Inner projections for two particles on a sphere, with Rydberg-dressed repulsion

Two spin-½ fermions on the surface of a sphere in ℝ³ have H = −½(∇₁² + ∇₂²) + V, with V = 10/(1 + r⁶) along the chord r, for unit radius. E is the lowest level of symmetry ¹S, whose states are functions of r alone.

Bounds are rounded outwards (lower ones down, upper ones up). Gaps come from the printed numbers.

Write the state as f(r) times the free state with orbital momenta 0 and 0. On f, H = K + V, and means ⟨…⟩ have the weight r on [0, 2]. Here Krᵏ = ¼k(k + 2) rᵏ − k² rᵏ⁻², so Kr² = −4 + 2r² and Kr³ = −9r + (15/4)r³. Its levels are 0, 2, 6, … ⟨Krᵏ⟩ = 0 and ⟨r⟩ = 4/3 give ⟨r²⟩ = 2, ⟨r³⟩ = 16/5, ⟨r⁴⟩ = 16/3, ⟨r⁵⟩ = 64/7, ⟨r⁶⟩ = 16, ⟨r⁷⟩ = 256/9, ⟨r⁸⟩ = 256/5, ⟨r⁹⟩ = 1024/11, ⟨r¹⁰⟩ = 512/3, ⟨r¹¹⟩ = 4096/13 and ⟨r¹²⟩ = 4096/7.

Schwarz's inequality gives V ≥ |g⟩⟨g|/⟨g²/V⟩ for any g. Choosing g = (K − ε)f makes this weaker repulsion solvable: it lifts as many of K's levels above ε as the quadratic form G = ⟨fg⟩ + ⟨g²/V⟩ has negative directions. Try f = 1, with Kf = 0 and 1/V = (1 + r⁶)/10:
⟨(1 + r⁶)f²⟩ = ⟨1 + r⁶⟩ = 1 + 16 = 17.
So G = (17/10)ε² − ε, negative from 0 to 0.588. Hence E ≥ 0.588.

At ε = 1.109, one level must be lifted:
f = 1 − 11r² + 0.13r³
g = 42.891 − 1.17r − 9.801r² + 0.34333r³
⟨fg⟩ ≈ ⟨42.891 − 1.17r − 481.602r² + 18.78916r³ + 107.6589r⁴ − 5.05076r⁵ + 0.0446329r⁶⟩ ≈ −333.031
⟨g²/V⟩ ≈ ⟨183.9638 − 10.03649r − 83.93805r² + 5.238587r³ + 9.525621r⁴ − 0.6729955r⁵ + 183.9756r⁶ − 10.03649r⁷ − 83.93805r⁸ + 5.238587r⁹ + 9.525621r¹⁰ − 0.6729955r¹¹ + 0.01178755r¹²⟩ ≈ 332.841.
G ≈ −0.190 < 0, so E ≥ 1.109. Bazley's projection on 1, 2, 4, 8 and 16 of K's eigenfunctions gives 0.588, 1.109, 1.126, 1.137418 and 1.137500573.

Building f from the first n of 1, r², r³, …, with Rayleigh–Ritz in the same, encloses E. Gaps are relative to V's shift of this level, about 1.14.
n | lower | upper | gap | time
2 | 1.109 | 1.152 | 3.8% | 20 ms
3 | 1.109 | 1.144 | 3.1% | 20 ms
4 | 1.1339 | 1.1379 | 0.35% | 20 ms
6 | 1.13694 | 1.13753 | 0.052% | 20 ms
8 | 1.137408 | 1.137503 | 0.0083% | 40 ms
12 | 1.1374981 | 1.1375007 | 0.00023% | 80 ms
16 | 1.137500524 | 1.137500580 | 4.9×10⁻⁶% | 0.14 s
So, with Bazley's lower bound, 1.137500573 ≤ E ≤ 1.137500580.